The order of the low levels of H₆⁴⁺ (line, R = 2 bohr)

Two electrons move in the continuum around fixed nuclei: H(1), H(2), H(3), H(4), H(5) and H(6) lie on a line in that order, with spacing R, where R = 2. In atomic units Ĥ = h₁ + h₂ + 1/r₁₂, with h = −∇²/2 − 1/r_H(1) − 1/r_H(2) − 1/r_H(3) − 1/r_H(4) − 1/r_H(5) − 1/r_H(6). Energies omit the nuclear repulsion, 5·1/2 + 4·1/4 + 3·1/6 + 2·1/8 + 1/10 = 4.35. The point group is D∞h, of whose rotations about the z axis only multiples of 45° are used to sort the states. Levels are numbered 1¹Σg⁺, 2¹Σg⁺, … in each sector. How much of their order can be proved?

Bounds are rounded outwards (lower ones down, upper ones up). Gaps come from the printed numbers.

The states of h below −0.94 are counted by the eigenvalues above 1 of its Birman–Schwinger kernel. Expanding that in 1224 Sturmians, with a bound on the rest, shows that eigenvalue number 17 is at most 0.992, so there are only 16: 4×σg + 4×σu + 2×πu + πg + δg. Gaussian orbitals |i⟩ approximate those, and 2×πu + 3×σg + πg + 2×σu more allow for correlation. Bounds on their residuals prove h ≥ Σ eᵢ|i⟩⟨i| − 0.94(1 − P), where P projects on all 27. These are the main ones used below, with their radius about the centre of charge, their mean inverse distance from each kind of centre (which shows where they sit) and their e:

orbital | √⟨r²⟩ | ⟨1/r_H(1)⟩ | ⟨1/r_H(2)⟩ | ⟨1/r_H(3)⟩ | e
1σg | 1.95 | 0.22 | 0.43 | 0.78 | −2.2659
1σu | 2.94 | 0.29 | 0.59 | 0.51 | −2.0860
2σg | 3.53 | 0.38 | 0.55 | 0.43 | −1.8858
2σu | 3.82 | 0.44 | 0.39 | 0.51 | −1.6673
3σg | 4.6 | 0.52 | 0.40 | 0.31 | −1.4057
1πu | 2.7 | 0.20 | 0.31 | 0.44 | −1.4013

Without repulsion a configuration has its bare energy, the sum of its e. A state with an electron outside P is only known to lie above −2.2659 − 0.94 = −3.2059, a ceiling on every bound from these orbitals. Bazley's projection restores part of the repulsion: by Cauchy–Schwarz, 1/r₁₂ is at least the operator that is (Q r₁₂ Q)⁻¹ on a set Q of configurations and 0 elsewhere, so that replacement lowers every level. Here Q holds all 729 products, and the true Ĥ in the same space gives upper bounds (44 s). Each gap is relative to the level's distance below the one-electron ion at −2.264.

level | leading configuration (uncertified) | its bare energy | lower | upper | gap
1¹Σg⁺ | (1σg)² 69% | −2.2659 − 2.2659 = −4.5318 | −4.122 | −4.112 | 0.54%
1³Σu⁺ | 1σg 1σu 93% | −2.2659 − 2.0860 = −4.3519 | −4.087 | −4.081 | 0.33%
1¹Σu⁺ | 1σg 1σu 72% | −2.2659 − 2.0860 = −4.3519 | −3.920 | −3.907 | 0.79%
1³Σg⁺ | 1σg 2σg 94% | −2.2659 − 1.8858 = −4.1517 | −3.874 | −3.866 | 0.50%
2¹Σg⁺ | (1σu)² 37% | −2.0860 − 2.0860 = −4.1720 | −3.836 | −3.816 | 1.3%
2³Σu⁺ | 1σu 2σg 83% | −2.0860 − 1.8858 = −3.9718 | −3.728 | −3.719 | 0.62%
3¹Σg⁺ | 1σg 2σg 49% | −2.2659 − 1.8858 = −4.1517 | −3.708 | −3.687 | 1.5%
3³Σu⁺ | 1σg 2σu 87% | −2.2659 − 1.6673 = −3.9332 | −3.639 | −3.629 | 0.73%
2¹Σu⁺ | 1σu 2σg 34% | −2.0860 − 1.8858 = −3.9718 | −3.615 | −3.589 | 2.0%
4¹Σg⁺ | (2σg)² 41% | −1.8858 − 1.8858 = −3.7716 | −3.493 | −3.471 | 1.8%
2³Σg⁺ | 1σu 2σu 83% | −2.0860 − 1.6673 = −3.7533 | −3.487 | −3.476 | 0.91%
3¹Σu⁺ | 1σu 2σg 35% | −2.0860 − 1.8858 = −3.9718 | −3.483 | −3.459 | 2.0%
3³Σg⁺ | 1σg 3σg 87% | −2.2659 − 1.4057 = −3.6716 | −3.412 | −3.401 | 0.97%
5¹Σg⁺ | 1σg 3σg 49% | −2.2659 − 1.4057 = −3.6716 | −3.390 | −3.360 | 2.7%
1³Πu | 1σg 1πu 90% | −2.2659 − 1.4013 = −3.6672 | −3.348 | −3.338 | 0.93%
4³Σu⁺ | 2σg 2σu 84% | −1.8858 − 1.6673 = −3.5531 | −3.321 | −3.308 | 1.2%
1¹Πu | 1σg 1πu 80% | −2.2659 − 1.4013 = −3.6672 | −3.315 | −3.301 | 1.4%

The same calculation puts every other level at −3.278 or above, so exactly 8·1 + 1·2 + 7·3 + 1·6 = 37 states lie lower, counting each level's spin and spatial degeneracy. The proved order is 1¹Σg⁺ < 1³Σu⁺ < 1¹Σu⁺ < 1³Σg⁺ < 2¹Σg⁺ < 2³Σu⁺ < 3¹Σg⁺ < 3³Σu⁺ < 2¹Σu⁺ < {4¹Σg⁺, 2³Σg⁺, 3¹Σu⁺} < 3³Σg⁺ < 5¹Σg⁺ < 1³Πu < {4³Σu⁺, 1¹Πu}, with overlapping enclosures in braces.

Separate Temple–Lehmann bounds with correlated Gaussians narrow 1¹Σg⁺ to [−4.113170, −4.113058], 1³Σu⁺ to [−4.0813648, −4.0813041] and 1¹Σu⁺ to [−3.909213, −3.909055].

Where one configuration makes up at least half of both a triplet and a singlet of the same symmetry, the best of these enclosures test Hund's rule. The means are those of the pure configuration in each spin:

configuration | levels | ⟨r₁₂⟩ | ⟨1/r₁₂⟩ | singlet − triplet | lower level
1σg 1σu | 1³Σu⁺, 1¹Σu⁺ | 3.97, 2.35 | 0.295, 0.585 | [0.1720911, 0.1723098] | triplet
1σg 1πu | 1³Πu, 1¹Πu | 3.26, 2.92 | 0.362, 0.448 | [0.023, 0.047] | triplet